Raising a lower bound for paired electrons, a few operators at a time: the π electrons of indole

Indole (C₈H₇N, SMILES c1ccc2[nH]ccc2c1, with its heavy atoms numbered from the left). Bond lengths in Å: C1–C2 1.40; C2–C3, C1–C9 1.38; C3–C4, C8–C9 1.39; C6–C7 1.36; C4–C8 1.42. We keep 10 electrons in 9 localized RHF/6-31G orbitals, and freeze the other 52. Filled in the mean field: 1 = p(N), 2 = π(C2–C3–C4), 3 = π(C4–C8–C9), 4 = π(C2–C1–C9), 5 = π(C6–C7). Empty: 6 = π*(C1–C2–C3), 7 = π*(C6–C7), 8 = π*(C1–C9–C8), 9 = π*(C3–C4–C8).

We keep only the states in which every orbital is empty or holds a pair (seniority zero), so that each orbital is a pseudospin. Let b_p remove the pair from orbital p, and n_p = b_p†b_p. Operators on different orbitals commute, b_p b_p = 0 and b_p b_p† = 1 − n_p. Then H = Σ ε_p n_p + Σ_(p<q) [V_pq n_p n_q + K_pq (b_p†b_q + b_q†b_p)], where ε is the energy of a pair, V the repulsion of two pairs and K the exchange integral. It is defined by these rounded values, in millihartree, and any others are zero.
ε1 = −4905, ε2 = −4492, ε3 = −4918, ε4 = −4231, ε5 = −4369, ε6 = −3584, ε7 = −3784, ε8 = −3705, ε9 = −4274
V12 = 804, V13 = 919, V14 = 585, V15 = 1067, V16 = 666, V17 = 1176, V18 = 658, V19 = 1204, V23 = 931, V24 = 957, V25 = 614, V26 = 1316, V27 = 628, V28 = 877, V29 = 1155, V34 = 956, V35 = 945, V36 = 881, V37 = 962, V38 = 1186, V39 = 1240, V45 = 577, V46 = 1168, V47 = 583, V48 = 1307, V49 = 849, V56 = 572, V57 = 1486, V58 = 726, V59 = 908, V67 = 582, V68 = 994, V69 = 980, V78 = 742, V79 = 951, V89 = 960
K12 = 5, K13 = 7, K14 = 2, K15 = 13, K16 = 3, K17 = 42, K18 = 1, K19 = 46, K23 = 25, K24 = 26, K25 = 3, K26 = 82, K27 = 1, K28 = 22, K29 = 50, K34 = 27, K35 = 14, K36 = 23, K37 = 20, K38 = 57, K39 = 67, K45 = 3, K46 = 55, K47 = 3, K48 = 80, K49 = 18, K56 = 7, K57 = 119, K58 = 7, K59 = 14, K67 = 5, K68 = 33, K69 = 30, K78 = 8, K79 = 18, K89 = 27

E₀ is the lowest energy of this H for 5 pairs. Leaving out states can only raise the energy, so a lower bound for this H is not one for the whole active space. ⟨H⟩ is linear in the moments, the expectation values of normal-ordered products. As H is real, we can take the state to be real, so that a product and its adjoint have the same moment. Minimizing ⟨H⟩ over all values of the moments that meet a chosen set of necessary conditions is a semidefinite program, and gives a lower bound (the moment or sum-of-squares hierarchy, or bootstrap).

The conditions that we impose are:
- Products of occupations have the moments of some probability distribution over determinants with 5 pairs. Any other moment has the box bounds ±0.5.
- The square O†O has ⟨O†O⟩ ≥ 0 for every real combination O of the operators in a chosen basis, so that their moment matrix ⟨A†B⟩ is positive semidefinite. The basis can hold products of b, b† and n on up to two orbitals. The matrix has a block for each change in the number of pairs: b (with nb), b† (with nb†), b†b (with 1, n and nn), bb and b†b†. A moment enters the program when it first appears in H or in a condition, so a larger basis can bring new unknowns. So we test a candidate on the known part of its matrix, leaving out the operators whose products with it are new moments.

This H is small enough to diagonalize, so we do that first. To make a trial state, we take the main kets of the exact lowest state, and optimize and round their amplitudes. This trial state, which we don't normalize, gives an upper bound. Its kets list the orbitals that hold a pair.
ψ = 200|1 2 3 4 5⟩ − 31|1 2 3 4 7⟩ − 17|1 3 4 5 6⟩ − 17|1 2 3 5 8⟩ − 12|1 2 4 5 9⟩ − 10|1 2 3 5 6⟩ − 10|1 2 4 5 8⟩ − 8|1 3 4 5 9⟩ − 6|2 3 4 5 9⟩ − 5|2 3 4 5 7⟩ + 3|1 3 4 6 7⟩ + 3|1 2 3 7 8⟩ − 2|1 2 4 5 6⟩ − 2|1 2 4 5 7⟩ + 2|1 2 3 6 7⟩ − 2|1 3 4 5 8⟩ + 2|1 3 5 6 8⟩ + 2|1 2 4 7 8⟩ − 2|1 2 3 5 9⟩ + 2|1 2 4 7 9⟩ − |1 2 3 4 9⟩ + |1 4 5 6 9⟩ + |1 3 4 7 9⟩ + |2 3 4 7 9⟩ + |1 2 5 8 9⟩
Its energy is U ≈ −14607.697, and its correlation energy, counted from its first ket, is 48. The orbitals hold 2.00, 1.98, 1.99, 1.98, 1.95, 0.02, 0.05, 0.02 and 0.01 electrons. By the gap we mean U minus the lower bound, and by a gain or loss a rise or fall of the lower bound. We also use E₀ to judge our progress and decide when to stop.

We start with these operators in the basis:
Block b: b1, b2, b3, b4, b5, b6, b7, b8, b9
The bound is then −14686.0.

At each step we look for single operators or small groups that would rule out the current minimizer, and shortlist them, mainly by cheap estimates that use ψ. We try each candidate by solving again, and keep the one that raises the bound most per operator. Those that we show or work through are picked afterwards: the winner, and a sample that favours large gains and violations. Choices are made before rounding, and ties or very near ties are broken arbitrarily. Gains, losses and computed bounds follow from the rounded gaps, so a very small gain or loss shows as zero. Moments, matrix entries, weights and other diagnostics are each rounded from unrounded values, so they can disagree in the last digits, or show as zero when small. Numbers are computed in floating point unless they are called proved. Proved bounds are rounded outwards, and the windows between them come from the printed numbers, as do percentages. By the minimizer we mean the optimal moments, taken near their analytic centre if they aren't unique.

The dual solution is a certificate: it writes ⟨H⟩ as the bound plus nonnegative terms, such as weighted squares. A term's slack is its value in ψ, so the slacks add up to the gap and show where the bound, or ψ, falls short. In a tight certificate, an operator's square can therefore have a large weight only if the operator nearly annihilates ψ. A certificate's split into squares isn't unique, so squares that we quote in different places can come from different splits.

Step 1. The gap is 78.3. We try 31 candidates, and show 8.
Terms with most slack, taking at most one from each block: the square of b3 + 0.93 b2 + 0.89 b4 + 0.76 b9 + … with weight 23 has 53.
(a) The minimizer has ⟨b3†b5⟩ = −0.5 (0.00 in ψ; coefficient 28 in ⟨H⟩, counting every term with this moment), ⟨n3⟩ = 1.00, ⟨n5⟩ = 0.98 and ⟨n3n5⟩ = 0.98. For O = n3b5† + n5b3†,
⟨O†O⟩ = [⟨n3⟩ − ⟨n3n5⟩] + [⟨n5⟩ − ⟨n3n5⟩] + 2⟨b3†b5⟩ = 0.02 + 0.00 − 1.00 = −0.98, against 0.03 in ψ.
Adding n3b5† and n5b3† gains 7.8.
(b) The minimizer has ⟨b2†b4⟩ = −0.5 (0.01 in ψ; coefficient 52 in ⟨H⟩), ⟨b3†b4⟩ = −0.5 (0.01 in ψ; coefficient 54 in ⟨H⟩), ⟨b2†b3⟩ = −0.49 (0.00 in ψ; coefficient 50 in ⟨H⟩), ⟨n2⟩ = 1.00 and ⟨n4⟩ = 1.00. For O = b2† + b3† + b4†,
⟨O†O⟩ = [1 − ⟨n2⟩] + [1 − ⟨n3⟩] + [1 − ⟨n4⟩] + 2⟨b2†b3⟩ + 2⟨b2†b4⟩ + 2⟨b3†b4⟩ = 0.00 + 0.00 + 0.00 − 0.98 − 1.00 − 1.00 = −2.98, against 0.05 in ψ.
Adding b2†, b3† and b4† gains 50.0.
(c) The minimizer has ⟨n2n4⟩ = 1.00. For O = b2 − 0.9 n4b2 + 0.4 b4,
⟨O†O⟩ = ⟨n2⟩ + 0.81⟨n2n4⟩ + 0.16⟨n4⟩ − 1.8⟨n2n4⟩ + 0.8⟨b2†b4⟩ = 1.00 + 0.81 + 0.16 − 1.80 − 0.40 = −0.23, against 0.18 in ψ.
Adding n4b2 would bring in 7 new moments. It gains 14.5.
Gains from other candidates: n3, b3†b4 and n3n4 → 16.7; n2b5 → 0.1; n3b2 → 13.7; n5b1 → 3.9; n5b2 → 0.1.
We keep b2†, b3† and b4†. The new certificate has b4† in the square of b4† + 0.93 b3† + 0.9 b2†, with weight 20, and its cross terms with b4† supply 37 of the coefficient 54 of ⟨b3†b4⟩ in ⟨H⟩.

Step 2. The gap is 28.32. We try 30 candidates, and show 11.
Slack in each block or other part of the certificate, leaving out any that rounds to zero: box bounds 11.4, determinants 4.1, b 11.9, b† 0.9.
Terms with most slack: the square of b9 + 0.6 b7 + 0.45 b6 + 0.44 b8 + … with weight 118 has 10; 14(0.5 + ⟨b3†b5⟩) has 7.
(a) The minimizer has ⟨b3†b5⟩ = −0.5 (0.00 in ψ; coefficient 28 in ⟨H⟩), ⟨n3⟩ = 0.99 and ⟨n5⟩ = 0.99. For O = b3† + b5†,
⟨O†O⟩ = [1 − ⟨n3⟩] + [1 − ⟨n5⟩] + 2⟨b3†b5⟩ = 0.01 + 0.01 − 1.00 = −0.98, against 0.03 in ψ.
Adding b5† would constrain ⟨b3†b5⟩ and ⟨b4†b5⟩, whose box-bound terms have slack 7.2 + 0.5 = 7.7. It gains 8.73.
(b) The minimizer has ⟨b4†b5⟩ = −0.5 (0.00 in ψ; coefficient 6 in ⟨H⟩), ⟨n4⟩ = 0.99 and ⟨n4n5⟩ = 0.97. For O = b4 − 0.9 n5b4 + 0.5 b5,
⟨O†O⟩ = ⟨n4⟩ + 0.81⟨n4n5⟩ + 0.25⟨n5⟩ − 1.8⟨n4n5⟩ + ⟨b4†b5⟩ = 0.99 + 0.79 + 0.25 − 1.75 − 0.50 = −0.22, against 0.28 in ψ.
Adding n5b4 would bring in 7 new moments. It gains 0.44.
(c) The minimizer has ⟨n3n5⟩ = 0.98. For O = b5 − 0.9 n3b5 + 0.5 b3,
⟨O†O⟩ = ⟨n5⟩ + 0.81⟨n3n5⟩ + 0.25⟨n3⟩ − 1.8⟨n3n5⟩ + ⟨b3†b5⟩ = 0.99 + 0.79 + 0.25 − 1.76 − 0.50 = −0.23, against 0.27 in ψ.
Adding n3b5 would bring in 7 new moments. It gains 6.68.
Gains from other candidates: the constant, b3†b5 and n5 → 7.55; n3 and b3†b5 → 6.47; n3, b3†b5 and n3n5 → 7.55; n1b5 → 3.55; b1† → 1.37; b1†, n1b2† and n2b1† → 1.37; n1b5† and n5b1† → 3.57; n3b5† → 7.55.
We keep b5†.

In tables, O combines the new operators, and perhaps some already in the basis, so that its square has a negative average at the minimizer.

Step 3. The gap is 19.59. We try 31 candidates, and show 8.
The off-diagonal moments that lower the minimizer's energy most, relative to ψ, are ⟨b1†b5⟩ = −0.5 (0.00 in ψ; coefficient 26 in ⟨H⟩), ⟨b1†b3⟩ = −0.5 (0.00 in ψ; coefficient 14 in ⟨H⟩), ⟨b1†b2⟩ = −0.5 (0.00 in ψ; coefficient 10 in ⟨H⟩) and ⟨b1†b4⟩ = −0.48 (0.00 in ψ; coefficient 4 in ⟨H⟩).
The minimizer has ⟨b1†b3⟩ = −0.5 (0.00 in ψ; coefficient 14 in ⟨H⟩), ⟨n1⟩ = 1 and ⟨n3⟩ = 1.00. For O = b1† + b3†,
⟨O†O⟩ = [1 − ⟨n1⟩] + [1 − ⟨n3⟩] + 2⟨b1†b3⟩ = 0.00 + 0.00 − 1.00 = −1.00, against 0.01 in ψ.
Adding b1† gains 10.18.
Other candidates:
add | O | ⟨O†O⟩ | in ψ | gain
n1, b1†b5, n1n5 | b1†b5 + 0.8 n1 − 0.5 n1n5 | −0.70 | 0.11 | 5.59
n1b3 | b3 − 0.9 n1b3 + 0.4 b1 | −0.23 | 0.17 | 1.85
n1b4 | b4 − 0.9 n1b4 + 0.4 b1 | −0.21 | 0.17 | 0.75
n1b5 | b5 − 0.9 n1b5 + 0.4 b1 | −0.23 | 0.17 | 5.53
n2b1 | b1 − 0.9 n2b1 + 0.5 b2 | −0.23 | 0.27 | 1.40
n3b1† | b3† + n3b1† | −1.0 | 0.01 | 1.86
n5b1† | b5† + n5b1† | −1.0 | 0.03 | 5.59
We keep b1†. The new certificate has b1† in the square of b1† + 0.01 b5† + …, with weight 547, and its cross terms with b1† supply 11 of the coefficient 26 of ⟨b1†b5⟩ in ⟨H⟩.

If a square averages to −v at the minimizer, forcing it up to zero should raise the bound by about kv²/2, where k is its stiffness. A new operator often gains more than that, since it allows other squares too. One extra solve gives the stiffness of every square: 1/k = gᵀ(∇²Φ)⁻¹g, where g is the gradient of that average with respect to the independent moments, and Φ = −μ Σ log det is the interior-point solver's barrier, summed over the blocks and scalar inequalities, at the central path's point with μ = gap/200. These estimates can be a poor guide, so we leave them out at steps where box bounds account for much of the gap, and out of a step's table, or its set of worked examples, if that has an estimate far above the gap.

Step 4. The gap is 9.41. We try 30 candidates, and show 8.
Terms with most slack: the square of b9 + 0.65 b7 + 0.52 b6 + 0.51 b8 + … with weight 428 has 2.9; the square of b1† + 0.27 b3† + 0.2 b4† + 0.19 b2† + … with weight 230 has 1.5.
Off the diagonal, the energy is lowered most by ⟨b3†b9⟩ = −0.079 (−0.059 in ψ; coefficient 134 in ⟨H⟩), ⟨b1†b7⟩ = −0.055 (−0.024 in ψ; coefficient 84 in ⟨H⟩) and ⟨b1†b9⟩ = −0.057 (−0.029 in ψ; coefficient 92 in ⟨H⟩).
The minimizer has ⟨n6n8⟩ = 0.0135 (0.000 in ψ), ⟨n6⟩ = 0.014, ⟨n8⟩ = 0.014 and ⟨b6†b8⟩ = 0.009. For O = b6†b8 − 0.8 n6 + 0.5 n6n8,
⟨O†O⟩ = [⟨n8⟩ − ⟨n6n8⟩] + 0.64⟨n6⟩ + 0.25⟨n6n8⟩ − 1.6⟨b6†b8⟩ − 0.8⟨n6n8⟩ = 0.0005 + 0.0090 + 0.0034 − 0.0144 − 0.0108 = −0.0123, against 0.0071 in ψ.
Adding n6, b6†b8 and n6n8 would give the enlarged matrix the lowest eigenvalue −0.0072, whose eigenvector's square has stiffness 60000, which suggests a gain of 1.6. They gain 1.62.
Other candidates:
add | lowest eigenvector of the enlarged matrix | eigenvalue −v | eigenvector's square in ψ | k | kv²/2 | gain
n6, b6†b8 | 0.9 b6†b8 − 0.5 n6 | −0.0047 | 0.0053 | 63000 | 0.70 | 0.73
n1b9 | 0.7 b9 − 0.7 n1b9 + 0.04 b1 | −0.0017 | 0.00047 | 330000 | 0.48 | 1.04
n6b8 | 0.7 b8 − 0.6 n6b8 − 0.4 b6 | −0.0028 | 0.0033 | 150000 | 0.59 | 0.73
n9b6 | 0.7 b6 − 0.6 n9b6 − 0.4 b9 | −0.0025 | 0.0034 | 120000 | 0.38 | 0.43
b7† | 0.7 b5† + 0.5 b3† + 0.4 b1† + 0.1 b7† + … | −0.019 | 0.0021 | 5800 | 1.0 | 1.38
b9† | 0.7 b3† + 0.5 b1† + 0.4 b2† + 0.1 b9† + … | −0.012 | 0.011 | 22000 | 1.6 | 1.72
n8b9†, n9b8† | 0.7 n8b9† − 0.7 n9b8† | −0.0080 | 0.0038 | 40000 | 1.3 | 1.24
We keep b9†. To see why b1† and b9† go together, note that b1†|2 3 4 5 9⟩ = b9†|1 2 3 4 5⟩. These kets have amplitudes −6 and 200 in ψ, so they cancel in b1† + 0.03 b9†. Its square averages to 0.00061 in ψ, against 0.0015 for b1† alone. The new certificate has b9† in the square of b1† + 0.23 b3† + 0.15 b4† + 0.07 b9† + …, with weight 301, and its cross terms with b9† supply 39 of the coefficient 92 of ⟨b1†b9⟩ in ⟨H⟩.

Step 5. The gap is 7.69. We try 30 candidates, and show 12.
(a) The minimizer has ⟨n2⟩ = 0.987 (0.991 in ψ). For A = n2b1† and B = b2†,
⟨A†A⟩ = ⟨n2⟩ − ⟨n1n2⟩ = 0
⟨A†B⟩ = ⟨b1†b2⟩ = 0.0021, ⟨B†B⟩ = 1 − ⟨n2⟩ = 0.013
So O = A − 0.2B has ⟨O†O⟩ = −0.00032, against 0.0014 in ψ.
Adding n2b1† would bring in 4 new moments, and give eigenvalue −0.00040 and stiffness 82000, so we expect 0.01. It gains 0.02.
(b) The minimizer has ⟨b1†b7⟩ = −0.055 (−0.024 in ψ; coefficient 84 in ⟨H⟩), ⟨b1†b5⟩ = 0.0002 (0.004 in ψ; coefficient 26 in ⟨H⟩), ⟨n1⟩ = 0.999, ⟨n5⟩ = 0.973, ⟨n7⟩ = 0.03 and ⟨b5†b7⟩ = −0.154. For O = b1† + 0.8 b5† + 0.2 b7†,
⟨O†O⟩ = [1 − ⟨n1⟩] + 0.64[1 − ⟨n5⟩] + 0.04[1 − ⟨n7⟩] + 1.6⟨b1†b5⟩ + 0.4⟨b1†b7⟩ + 0.32⟨b5†b7⟩ = 0.0010 + 0.0173 + 0.0388 + 0.0003 − 0.0220 − 0.0493 = −0.0139, against 0.0037 in ψ.
Adding b7† would give eigenvalue −0.017 and stiffness 4500, so we expect 0.65. It gains 1.37.
(c) The minimizer has ⟨b2†b4⟩ = −0.0088 (0.005 in ψ; coefficient 52 in ⟨H⟩), ⟨n2⟩ = 0.987, ⟨n4⟩ = 0.987, ⟨n6⟩ = 0.01, ⟨b2†b6⟩ = −0.093 and ⟨b4†b6⟩ = −0.060. For O = b2† + 0.8 b4† + 0.1 b6†,
⟨O†O⟩ = [1 − ⟨n2⟩] + 0.64[1 − ⟨n4⟩] + 0.01[1 − ⟨n6⟩] + 1.6⟨b2†b4⟩ + 0.2⟨b2†b6⟩ + 0.16⟨b4†b6⟩ = 0.0130 + 0.0083 + 0.0099 − 0.0141 − 0.0186 − 0.0096 = −0.0111, against 0.0089 in ψ.
Adding b6† would give eigenvalue −0.012 and stiffness 18000, so we expect 1.3. It gains 0.56.
Gains from other candidates: n6, b6†b8 and n6n8 → 1.20; n6 and b6†b9 → 0.56; b8†b6, n8 and n6n8 → 1.20; n1b7 → 0.19; n6b9 → 0.56; n9b6 → 0.19; n9b8 → 0.13; b8† → 0.67; n2b4† → 0.10.
We keep b7†. Note that b5†|1 2 3 4 7⟩ = b7†|1 2 3 4 5⟩. These kets have amplitudes −31 and 200 in ψ, so they cancel in b5† + 0.15 b7†. Its square averages to 0.00008 in ψ, against 0.024 for b5† alone. The new certificate has b7† in the square of b1† + 0.41 b5† + 0.11 b3† + 0.1 b7† + …, with weight 204, and its cross terms with b7† supply 40 of the coefficient 84 of ⟨b1†b7⟩ in ⟨H⟩.

Step 6. The gap is 6.32. We try 26 candidates, and show 11.
(a) The minimizer has ⟨n6n8⟩ = 0.013 (0.000 in ψ), ⟨n6⟩ = 0.013, ⟨n8⟩ = 0.013 and ⟨b6†b8⟩ = 0.009. For O = b6†b8 − 0.8 n6 + 0.5 n8,
⟨O†O⟩ = [⟨n8⟩ − ⟨n6n8⟩] + 0.64⟨n6⟩ + 0.25⟨n8⟩ − 1.6⟨b6†b8⟩ − 0.8⟨n6n8⟩ = 0.0000 + 0.0083 + 0.0033 − 0.0144 − 0.0104 = −0.0132, against 0.010 in ψ.
Adding n6, b6†b8 and n8 would give eigenvalue −0.0069 and stiffness 53000, so we expect 1.3. They gain 0.70.
(b) The minimizer has ⟨n6n8⟩ = 0.0130 (0.000 in ψ). For O = b6†b8 − 0.8 n6 + 0.5 n6n8,
⟨O†O⟩ = [⟨n8⟩ − ⟨n6n8⟩] + 0.64⟨n6⟩ + 0.25⟨n6n8⟩ − 1.6⟨b6†b8⟩ − 0.8⟨n6n8⟩ = 0.0000 + 0.0083 + 0.0033 − 0.0144 − 0.0104 = −0.0132, against 0.0071 in ψ.
Adding n6, b6†b8 and n6n8 would give eigenvalue −0.0069 and stiffness 62000, so we expect 1.5. They gain 0.98.
(c) For O = n6b8† − n8b6†,
⟨O†O⟩ = [⟨n6⟩ − ⟨n6n8⟩] + [⟨n8⟩ − ⟨n6n8⟩] − 2⟨b6†b8⟩ = 0.0000 + 0.0000 − 0.0180 = −0.0180, against 0.0084 in ψ.
Adding n6b8† and n8b6† would bring in 14 new moments, and give eigenvalue −0.0089 and stiffness 42000, so we expect 1.7. They gain 0.98, though neither helps alone.
Gains from other candidates: b8†b6, n8 and n6n8 → 0.98; n6b8 → 0.43; n8b9 → 0.21; n9b6 → 0.08; b6† → 0.56; b8† → 0.59; n2b3† → 0.03; n2b4† → 0.10.
We keep b8†. Note that b4†|1 2 3 5 8⟩ = b8†|1 2 3 4 5⟩. These kets have amplitudes −17 and 200 in ψ, so they cancel in b4† + 0.085 b8†. Its square averages to 0.0026 in ψ, against 0.010 for b4† alone. The new certificate has b8† in the square of b3† + 0.76 b4† + 0.61 b2† + 0.23 b5† + 0.14 b8† + …, with weight 36, and its cross terms with b8† supply 2.2 of the coefficient 14 of ⟨b5†b8⟩ in ⟨H⟩.

Step 7. The gap is 5.73. We try 27 candidates, and show 8.
Terms with most slack: the square of b9 + 0.8 b6 + 0.62 b8 + 0.33 b7 + … with weight 391 has 1.6; 244⟨n1n2n4n5n9⟩ has 0.8.
Off the diagonal, the energy is lowered most by ⟨b3†b9⟩ = −0.081 (−0.059 in ψ; coefficient 134 in ⟨H⟩), ⟨b2†b9⟩ = −0.060 (−0.039 in ψ; coefficient 100 in ⟨H⟩), ⟨b2†b6⟩ = −0.092 (−0.084 in ψ; coefficient 164 in ⟨H⟩) and ⟨b3†b8⟩ = −0.060 (−0.049 in ψ; coefficient 114 in ⟨H⟩).
add | eigenvector | −v | in ψ | k | kv²/2 | gain
n6, b6†b9, n6n9 | 0.7 b6†b9 − 0.6 n6 + 0.4 n6n9 | −0.0062 | 0.0028 | 74000 | 1.4 | 0.92
n6b8 | 0.7 b8 − 0.6 n6b8 − 0.4 b6 | −0.0025 | 0.0033 | 190000 | 0.59 | 0.51
n6b9 | 0.7 b9 − 0.6 n6b9 − 0.4 b6 | −0.0025 | 0.0022 | 230000 | 0.72 | 0.49
n9b6 | 0.7 b6 − 0.6 n9b6 − 0.4 b9 | −0.0022 | 0.0032 | 130000 | 0.31 | 0.24
b6† | 0.7 b2† + 0.7 b4† + 0.2 b3† + 0.1 b6† + … | −0.011 | 0.0010 | 28000 | 1.7 | 0.65
n2b1† | n2b1† − 0.2 b2† + 0.1 b1† | −0.00033 | 0.0016 | 170000 | 0.01 | 0.00
n3b4†, n4b3† | 0.7 n4b3† − 0.6 n3b4† + 0.3 b3† − 0.3 b4† | −0.010 | 0.0047 | 6600 | 0.33 | 0.54
n6b8†, n8b6† | 0.7 n8b6† − 0.7 n6b8† + … | −0.0079 | 0.0043 | 46000 | 1.4 | 1.08
We keep b6†. Note that b2†|1 3 4 5 6⟩ = b6†|1 2 3 4 5⟩. These kets have amplitudes −17 and 200 in ψ, so they cancel in b2† + 0.085 b6†. Its square averages to 0.0017 in ψ, against 0.0088 for b2† alone. The new certificate has b6† in the square of b2† + 0.65 b4† + 0.25 b3† + 0.13 b6† + …, with weight 494, and its cross terms with b6† supply 133 of the coefficient 164 of ⟨b2†b6⟩ in ⟨H⟩.

Step 8. The gap is 5.08. We try 26 candidates, and show 10.
add | eigenvector | −v | in ψ | k | kv²/2 | gain
b4†b2, n4, n2n4 | 0.7 b4†b2 − 0.5 n4 + 0.5 n2n4 | −0.0054 | 0.0033 | 98000 | 1.4 | 1.06
n6b9 | 0.7 b9 − 0.6 n6b9 − 0.4 b6 | −0.0022 | 0.0021 | 250000 | 0.61 | 0.43
n8b6 | 0.7 b6 − 0.6 n8b6 − 0.4 b8 | −0.0022 | 0.0033 | 170000 | 0.41 | 0.36
n8b9 | 0.7 b9 − 0.6 n8b9 − 0.4 b8 | −0.0016 | 0.0022 | 240000 | 0.31 | 0.25
n2b4† | 0.8 n2b4† − 0.5 b2† + 0.2 b4† | −0.0047 | 0.0076 | 44000 | 0.49 | 0.43
n2b4†, n4b2† | 0.6 n2b4† − 0.6 n4b2† + 0.3 b4† − 0.3 b2† | −0.011 | 0.0069 | 20000 | 1.2 | 1.06
n3b4†, n4b3† | 0.7 n4b3† − 0.6 n3b4† + 0.3 b3† − 0.3 b4† | −0.011 | 0.0048 | 22000 | 1.3 | 0.97
n4b3† | 0.8 n4b3† − 0.5 b4† + 0.2 b3† | −0.0046 | 0.0040 | 65000 | 0.69 | 0.53
n6b8†, n8b6† | 0.7 n8b6† − 0.7 n6b8† + … | −0.0077 | 0.0043 | 49000 | 1.5 | 1.07
n6b9†, n9b6† | 0.7 n9b6† − 0.7 n6b9† + … | −0.0074 | 0.0036 | 49000 | 1.3 | 0.90
We keep n6b8† and n8b6†. The new certificate has n6b8† in the square of n8b6† − 0.89 n6b8†, with weight 119.

Step 9. The gap is 4.01. We try 23 candidates, and show 11.
Slack by part: determinants 1.77, b 0.22, b† 2.02.
Terms with most slack: the square of n8b6† − 0.89 n6b8† + 0.58 b4† + 0.35 b2† + … with weight 109 has 0.9; 303⟨n1n3n4n5n9⟩ has 0.5; 175⟨n1n2n3n5n6⟩ has 0.42.
(a) The minimizer has ⟨n4n8⟩ = 0.0001 (0.0026 in ψ), ⟨n8⟩ = 0.0112 (0.0098 in ψ), ⟨n4⟩ = 0.9889, ⟨n6⟩ = 0.01, ⟨b4†b6⟩ = −0.053 and ⟨n8b4†b6⟩ = −0.001. For O = b4† − 0.9 n8b4† + 0.05 b6†,
⟨O†O⟩ = [1 − ⟨n4⟩] + 0.81[⟨n8⟩ − ⟨n4n8⟩] + 0.0025[1 − ⟨n6⟩] − 1.8[⟨n8⟩ − ⟨n4n8⟩] + 0.1⟨b4†b6⟩ − 0.09⟨n8b4†b6⟩ = 0.0111 + 0.0090 + 0.0025 − 0.0200 − 0.0053 + 0.0001 = −0.0026, against 0.00021 in ψ.
Adding n8b4† would bring in 6 new moments, and give eigenvalue −0.0017 and stiffness 480000, so we expect 0.69. It gains 0.60.
(b) The minimizer has ⟨n6n8⟩ = 0.006 (0.000 in ψ). For A = b6†b8 and B = b6†b4,
⟨A†A⟩ = ⟨n8⟩ − ⟨n6n8⟩ = 0.0052
⟨A†B⟩ = ⟨b4†b8⟩ − ⟨n6b4†b8⟩ = −0.088, ⟨B†B⟩ = ⟨n4⟩ − ⟨n4n6⟩ = 0.98
So O = A + 0.1B has ⟨O†O⟩ = −0.0026, against 0.0028 in ψ.
Adding b6†b4 and b6†b8 would give eigenvalue −0.0027 and stiffness 61000, so we expect 0.22. They gain 0.17.
Gains from other candidates: b8†b2, b8†b6 and n8 → 0.69; n6b8 → 0.92; n8b6 → 0.92; n8b9 → 0.00; n2b3† → 0.00; n8b2† → 0.10; n3b4† → 0.00; n3b4† and n4b3† → 0.21; b4†b8† and b6†b8† → 0.60.
We keep n6b8. The new certificate has n6b8 in the square of b8 − 0.82 n6b8 − 0.74 b6 − 0.05 b2 + …, with weight 218.

Step 10. The gap is 3.09. We try 27 candidates, and show 8.
Off the diagonal, the energy is lowered most by ⟨b2†b9⟩ = −0.056 (−0.039 in ψ; coefficient 100 in ⟨H⟩), ⟨b3†b9⟩ = −0.070 (−0.059 in ψ; coefficient 134 in ⟨H⟩) and ⟨b1†b7⟩ = −0.032 (−0.024 in ψ; coefficient 84 in ⟨H⟩).
add | eigenvector | −v | in ψ | k | kv²/2 | gain
n4, b4†b6 | b4†b6 + 0.06 n4 | −0.0027 | 0.00017 | 190000 | 0.69 | 0.59
n4b6 | 0.7 b6 − 0.7 n4b6 + 0.04 b4 + 0.03 n6b8 | −0.0014 | 0.00015 | 610000 | 0.60 | 0.59
n6b9 | 0.7 b9 − 0.6 n6b9 − 0.3 b6 − 0.2 b8 + … | −0.0017 | 0.0020 | 22000 | 0.03 | 0.01
n8b6 | 0.7 b6 − 0.4 n8b6 − 0.4 b8 + 0.4 n6b8 + … | −0.00011 | 0.000065 | 7400 | <0.01 | 0.05
n6b4† | 0.9 n6b4† + 0.5 b4† + 0.07 b6† + 0.06 n6b8† + … | −0.0044 | 0.00033 | 76000 | 0.74 | 0.62
n8b4† | 0.8 b4† − 0.5 n8b4† + 0.05 b6† + 0.03 b8† + … | −0.0018 | 0.00012 | 480000 | 0.78 | 0.64
n6b9†, n9b6† | 0.7 n9b6† − 0.7 n6b9† − 0.06 n8b6† + … | −0.0052 | 0.0035 | 930 | 0.01 | 0.01
b4†b8†, b6†b8† | b4†b8† + 0.05 b6†b8† | −0.0030 | 0.00014 | 180000 | 0.81 | 0.64
We keep n8b4†.

Step 11. The gap is 2.450. We try 30 candidates, and show 9.
Terms with most slack: the square of b3† + 0.7 b2† + 0.69 b1† + 0.43 b5† + … with weight 336 has 0.6; 121⟨n1n2n4n5n9⟩ has 0.41; 228⟨n1n3n4n5n9⟩ has 0.35.
add | eigenvector | −v | in ψ | k | kv²/2 | gain
b4†b9, n4n8 | 0.7 n4n8 + 0.7 b4†b9 | −0.017 | 0.0011 | 570 | 0.082 | 0.055
n8b4 | 0.7 b9 + 0.7 n8b4 + 0.07 b7 + 0.07 b6 + … | −0.019 | 0.0015 | 600 | 0.11 | 0.131
n8b6 | 0.7 n8b6 − 0.7 b9 − 0.07 b7 − 0.04 b3 + … | −0.074 | 0.0002 | 15 | 0.041 | 0.071
n8b6, n8b9 | 0.6 n8b6 − 0.6 n8b9 − 0.4 b9 + 0.4 b6 + … | −0.12 | 0.001 | 5.4 | 0.039 | 0.110
n8b9 | 0.7 n8b9 − 0.7 b6 + 0.04 b9 + 0.04 b8 + … | −0.070 | 0.0035 | 14 | 0.034 | 0.061
n8b2† | 0.8 n8b2† + 0.5 n8b6† + 0.4 b2† − 0.2 n6b8† + … | −0.0030 | 0.0012 | 4200 | 0.019 | 0.018
n8b3† | 0.7 n8b3† + 0.5 n8b6† + 0.3 b3† − 0.3 n6b8† + … | −0.0030 | 0.0022 | 1700 | 0.008 | 0.008
n8b9† | 0.7 n8b9† − 0.7 n8b6† + 0.2 n8b4† + 0.1 b4† + … | −0.074 | 0.014 | 12 | 0.033 | 0.065
b4b8, b8b9 | 0.7 b8b9 + 0.7 b4b8 | −0.018 | 0.0010 | 560 | 0.091 | 0.060
We keep n8b4.

Step 12. The gap is 2.319. We try 48 candidates, and show 7.
Gains from some candidates: b9†b6, n9 and n6n9 → 0.009; n4b8 → 0.019; n8b6 → 0.010; n1b3† and n3b1† → 0.009; n3b1† → 0.001; n2b4† → 0.006; b6b8 and b8b9 → 0.005.
A larger group can help where its members can't. So when progress is slow, we may also add many of a block's operators at once, and repeatedly drop those that the certificate needs least. Of the groups along the way that are small enough for one step (never over 14) and keep over 15% of the gain that the pruning starts with, we take the one that gains most per operator. Blocks that lack fewer than four operators are left out. A dash means that the operators added gain too little to be worth pruning, or that pruning left no such group. In blocks b†b, b and b† the pruning starts from only 40 of the missing operators.
block | missing operators | group left by pruning | its gain | per operator
b | 70 | n1b2, n1b3, n1b4, n1b8, n1b9, n2b9, n4b8, n6b3, n6b9, n8b6, n8b9 | 1.105 | 0.100
b† | 69 | n2b3†, n6b2†, n2b8†, n3b4†, n9b4†, n6b9† | 0.473 | 0.079
We also try blocks b†b, bb and b†b†, but get no group there.
We keep n1b2, n1b3, n1b4, n1b8, n1b9, n2b9, n4b8, n6b3, n6b9, n8b6 and n8b9.

With 25 operators added, the bound is −14608.911 and the gap is 1.214. We stop here to keep the program small.

To see which of the first 11 choices still matter, we take each out of the final basis in turn:
operators | gain when added | loss if removed now
b2†, b3†, b4† | 50.0 | 67.6
b5† | 8.73 | 17.26
b1† | 10.18 | 7.55
b9† | 1.72 | 1.571
b7† | 1.37 | 1.368
b8† | 0.59 | 0.878
b6† | 0.65 | 0.937
n6b8†, n8b6† | 1.07 | 0.585
n6b8 | 0.92 | 0.116
n8b4† | 0.64 | 0.173
n8b4 | 0.131 | 0.020

The sum-of-squares certificate for the conditions that we chose, rounded to rational numbers and verified in exact arithmetic, proves E₀ ≥ −14608.912. These are some of its main squares:
weight | operator | slack
800 | b8 − 0.36 n4b8 − 0.14 n6b8 − 0.14 n8b4 + … | 0.06
560 | b4† − 0.97 n8b4† + 0.05 b6† − 0.05 n8b6† + … | 0.02
458 | b6 + 0.5 n6b8 + 0.18 n6b9 − 0.12 n8b6 + … | 0.14
395 | n1b9 − 0.29 n8b9 − 0.27 n1b8 − 0.2 n6b9 + … | 0.04
387 | b5† + 0.16 b7† + … | 0.07
363 | b7 + 0.16 b5 + 0.03 b1 + … | 0.10
Note that b7|1 2 3 4 7⟩ = b5|1 2 3 4 5⟩. These kets have amplitudes −31 and 200 in ψ, so they cancel in b7 + 0.15 b5. Its square averages to 0.00076 in ψ, against 0.024 for b7 alone.

With the trial state, we have proved −14608.912 ≤ E₀ ≤ −14607.697, a window of 1.215, or 2.5% of ψ's correlation energy. Our earlier diagonalization gave E₀ ≈ −14608.120, so the lower bound is off by 0.792 and the upper by 0.423.